Sums of squares for a spin-½ chain with XX, XZ, ZX and Z terms

Each site n ∈ ℤ has a spin ½, with Pauli matrices Xₙ, Yₙ, Zₙ, and

H = Σₙ [−XₙXₙ₊₁ − 0.5 (XₙZₙ₊₁ + ZₙXₙ₊₁) + 0.5 Zₙ].

Bound the ground-state energy per site, e, by writing H as a constant plus squares.

Bounds are rounded outwards (lower ones down, upper ones up), but values after ≈ are rounded to the nearest. Gaps come from the printed numbers.

Term by term, e ≥ −2.5. Anticommuting terms do better, with a term shared among its translates where that helps: (−X₁X₂ − 0.5X₁Z₂ + 0.5Z₁)² = 1.5 and (−0.25Z₁X₂ − 0.25Z₂X₃)² = 0.125, so e ≥ −√1.5 − √0.125 ≥ −1.579.

A square A†A has a nonnegative mean, and a Pauli string's lies in [−1, 1]. Write ≃ for equality once summed over translates.
A = 1 + 2Z₂ − iX₁Y₂ − iZ₁Y₂ has A†A = 7 + 4Z₂ − 4X₁X₂ − 4Z₁X₂ ≃ 7 + 4Z₁ − 4X₁X₂ − 4Z₁X₂.
B = 2X₂ − 2X₃ − Z₃ + iX₁Y₂ has B†B = 10 − 4X₁Z₂ − 8X₂X₃ − 4X₂Z₃ ≃ 10 − 8X₁X₂ − 8X₁Z₂.
The summand of H is then ≃ 0.125 A†A + 0.0625 B†B − 1.5, so e ≥ −1.5.

A better choice:
C = 6X₂ − 7Z₂ − 2Z₃ + 8iX₁Y₂ + 4iZ₁Y₂ has C†C = 169 − 112X₁X₂ − 96X₁Z₂ − 56Z₁X₂ − 48Z₁Z₂ − 24X₂Z₃ + 28Z₂Z₃ ≃ 169 − 112X₁X₂ − 120X₁Z₂ − 56Z₁X₂ − 20Z₁Z₂.
D = 5 + 8Z₂ + Z₃ − 6iX₁Y₂ − 3iZ₁Y₂ has D†D = 135 + 80Z₂ + 10Z₃ − 96X₁X₂ − 48Z₁X₂ + 16Z₂Z₃ ≃ 135 + 90Z₁ − 96X₁X₂ − 48Z₁X₂ + 16Z₁Z₂.
The summand of H is then ≃ (1/240) C†C + (1/180) D†D − 349/240 − (1/180) Z₁Z₂, so e ≥ −349/240 − 1/180 = −1051/720 ≈ −1.4597.

Matrix-product states of bond dimension χ give e ≤ −1.439259 (χ = 2) and −1.439263 (χ = 4 to 32). From its unrounded means, the best has ⟨C†C⟩ = 2.28 and ⟨D†D⟩ = 1.19. With their weights these contribute 0.0095 + 0.0066 = 0.0161 to its excess of about 0.0205 over −1051/720, and the leftover strings the rest. The best product state found has −1.433767, which puts the correlation energy at about 0.005496. Gaps to −1.439263 below are fractions of that.

A semidefinite program finds the best squares built from all strings, of limited length, in a window of sites, with leftover terms of H bounded by their size:

most factors | most sites spanned | window | strings | e ≥ | gap | time
1 | 1 | 4 | 13 | −1.493 | 978% | 0.02 s
1 | 1 | 12 | 37 | −1.493 | 978% | 0.03 s
2 | 2 | 4 | 40 | −1.439278 | 0.27% | 0.04 s
2 | 2 | 10 | 112 | −1.439268 | 0.091% | 0.4 s
2 | 3 | 6 | 100 | −1.439265 | 0.036% | 0.3 s

So −1.439265 ≤ e ≤ −1.439263. The lower bound comes from the row (2, 3, 6), by a separate certificate that is not printed.

uncertified mean | best row's optimum | trial state
XₙXₙ₊₁ | 0.718 | 0.718
XₙZₙ₊₁ | 0.466 | 0.466
ZₙXₙ₊₁ | 0.466 | 0.466
Zₙ | −0.510 | −0.510
ZₙZₙ₊₁ | 0.214 | 0.215